Casimir bounds for Ni₁₀ as a 10-site fragment of the triangular lattice

All 10 sites are Ni²⁺ (s = 1). H = Σ J Sᵢ·Sⱼ over 14 bonds (model values, cm⁻¹):
J = 20 on 2–3, 3–4, 9–10
J = 12 on 1–2, 4–5, 6–7, 6–8, 7–8
J = −8 on 2–6, 3–6, 3–7, 4–7, 8–9, 8–10
Bound E₀, the lowest of its 59,049 energies, by splitting H into solvable pieces.

Bounds are rounded outwards (lower ones down, upper ones up). Gaps, the slack and its shares come from the printed numbers.

If H is a sum of pieces, E₀ is at least the sum of their lowest eigenvalues. S(A) sums the spins on the sites A, so S(A)² = Σ s(s+1) + 2Σ Sᵢ·Sⱼ. Two such spins of sizes a and b, coupled to c (written a ⊗ b → c), have S(A)·S(B) = [c(c+1) − a(a+1) − b(b+1)]/2. Images are under the 4 symmetries generated by (9 10) and (1 5)(2 4)(6 7).

Minimizing each bond, E₀ ≥ −5×12×1×(1 + 1) − 3×20×1×(1 + 1) − 6×8×1×1 = −288. That would need S₂·S(1,3) = −2×2 = −4, below its minimum −3.

A star is a site with some of its neighbours. A linear program shares the couplings among stars:
  12 S₂·S(1,3) ≥ −12×1×(2 + 1) = −36; likewise S₄·S(3,5)
  8 S₃·S(2,4) ≥ −8×1×(2 + 1) = −24
  6 S₆·S(7,8) ≥ −6×1×(2 + 1) = −18; likewise S₇·S(6,8)
  6 S₈·S(6,7) ≥ −6×1×(2 + 1) = −18
  −8 S₂·S₆ ≥ −8×1×1 = −8; likewise S₄·S₇
  −8 S₃·S₆ ≥ −8×1×1 = −8; likewise S₃·S₇
  −8 S₈·S₉ ≥ −8×1×1 = −8; likewise S₈·S₁₀
  20 S₉·S₁₀ ≥ −20×1×(1 + 1) = −40
Pairs in several pieces get their full J: 12 + 8 = 20 on 2–3; 2×6 = 12 on 6–7, 6–8 (and pairs equivalent by symmetry). So E₀ ≥ −2×36 − 24 − 2×18 − 18 − 2×8 − 2×8 − 2×8 − 40 = −238. No weights do better: ⟨Sᵢ·Sⱼ⟩ = −1.5 on 1–2, 2–3, 3–4, 4–5, 6–7, 6–8, 7–8; 1 on 2–6, 3–6, 3–7, 4–7, 8–9, 8–10; −2 on 9–10 obeys all such inequalities at this energy. But it makes S(6,7,8)² = 6 + 2×(−3×1.5) = −3, below its minimum 0.

Adding triangles:
  12 S₂·S(1,3) ≥ −12×1×(2 + 1) = −36; likewise S₄·S(3,5)
  8 S₃·S(2,4) ≥ −8×1×(2 + 1) = −24
  6 S(6,7,8)² ≥ 0
  −8 S₂·S₆ ≥ −8×1×1 = −8; likewise S₄·S₇
  −8 S₃·S₆ ≥ −8×1×1 = −8; likewise S₃·S₇
  −8 S₈·S₉ ≥ −8×1×1 = −8; likewise S₈·S₁₀
  20 S₉·S₁₀ ≥ −20×1×(1 + 1) = −40
Pairs in several pieces get their full J: 12 + 8 = 20 on 2–3 (and pairs equivalent by symmetry). Subtract the squares' s(s+1) terms, 18×2 = 36. So E₀ ≥ −2×36 − 24 − 2×8 − 2×8 − 2×8 − 40 − 36 = −220. Bicliques such as S(2,7)·S(3,6) gain nothing.

S(A)², S(B)² and S(A)·S(B) commute, so mixed pieces are solvable too, bonded or not:
  12 S₂·S(1,3) ≥ −12×1×(2 + 1) = −36; likewise S₄·S(3,5)
  −8 S₆·S(2,3) + 4 S(2,3)² is least at 1 ⊗ 1 → 2: −8×1 + 4×2 = 0 [2 images]
  6 S(6,7,8)² ≥ 0
  −8 S₈·S(9,10) + 10 S(9,10)² is least at 1 ⊗ 0 → 1: −8×0 + 10×0 = 0
Pairs in several pieces get their full J: 12 + 8 = 20 on 2–3 (and pairs equivalent by symmetry). Subtract the squares' s(s+1) terms, 54×2 = 108. So E₀ ≥ −2×36 − 108 = −180.

Any state's mean energy bounds E₀ from above. A collinear state with 2, 4, 6, 9 down frustrates 3–6, 4–7, 7–8, 8–9 and gives −3×20 − 4×12 − 3×8 + 3×8 + 12 = −96. In a coupled state Sᵢ acts as gᵢS(A) (projection theorem), with g = 1 at first. Joining A to B adds the energy K times the product S(A)·S(B), where K = Σ J gᵢgⱼ over the bonds between them:
  Align S(3,5) to 2: g = 1/2.
  S₉ with S₁₀, 1 ⊗ 1 → 0: product (0 − 2 − 2)/2 = −2, K = 20, energy −40.
  S(3,5) with S₄, 2 ⊗ 1 → 1: product (2 − 6 − 2)/2 = −3, K = 20×(1/2) + 12×(1/2) = 16, energy −48; g scales by (6 − 3)/2 = 3/2 and −1/2.
  S₁ with S(3,4,5), 1 ⊗ 1 → 2: product (6 − 2 − 2)/2 = 1, K = 0, energy 0; g scales by 1/2 and 1/2.
  S₆ with S₈, 1 ⊗ 1 → 1: product (2 − 2 − 2)/2 = −1, K = 12, energy −12; g scales by 1/2 and 1/2.
  S(1,3,4,5) with S₂, 2 ⊗ 1 → 1: product (2 − 6 − 2)/2 = −3, K = 12×(1/2) + 20×(3/8) = 13.5, energy −40.5.
  S(6,8) with S₇, 1 ⊗ 1 → 0: product (0 − 2 − 2)/2 = −2, K = 2×12×(1/2) = 12, energy −24.
So E₀ ≤ −40 − 48 − 12 − 40.5 − 24 = −164.5, with S = 1 carried by S(1…5).

method | certified E₀ | relative gap to −169.88
14 bonds | ≥ −288.00 | 70%
+ 54 stars | ≥ −238.00 | 40%
+ 5 triangles | ≥ −220.00 | 30%
+ 3 bicliques | ≥ −220.00 | 30%
6 pieces as above | ≥ −180.00 | 6.0%
best mixed pieces found (0.3 s) | ≥ −179.61 | 5.7%
SDP, ⟨O†O⟩ ≥ 0 for O linear in the spins (22 moments, <0.1 s) | ≥ −213.61 | 26%
SDP, O quadratic (416 moments, 0.3 s) | ≥ −171.62 | 1.0%
collinear | ≤ −96.00 | 43%
coupled | ≤ −164.50 | 3.2%
matrix-product state (19 multiplets kept, S = 1, 0.9 s) | ≤ −169.88 | 0

Uncertified ⟨Sᵢ·Sⱼ⟩, averaged over images, in the matrix-product state (coupled state in brackets): −1.478 (−1.500) on 1–2, −1.382 (−1.313) on 2–3, 0.173 (0.000) on 2–6, 0.052 (0.000) on 3–6, −0.983 (−1.000) on 6–7, −0.989 (−1.000) on 6–8, 0.000 (0.000) on 8–9, −2.000 (−2.000) on 9–10. The last split's slack, −169.88 + 180 = 10.12, divides among its pieces by how far their means in that state (from unrounded correlations) exceed their minima:
piece | mean | minimum | share with images
−8 S₆·S(2,3) + 4 S(2,3)² | 3.15 | 0 | 62%
12 S₂·S(1,3) | −34.32 | −36 | 33%
6 S(6,7,8)² | 0.47 | 0 | 5%
−8 S₈·S(9,10) + 10 S(9,10)² | 0 | 0 | 0%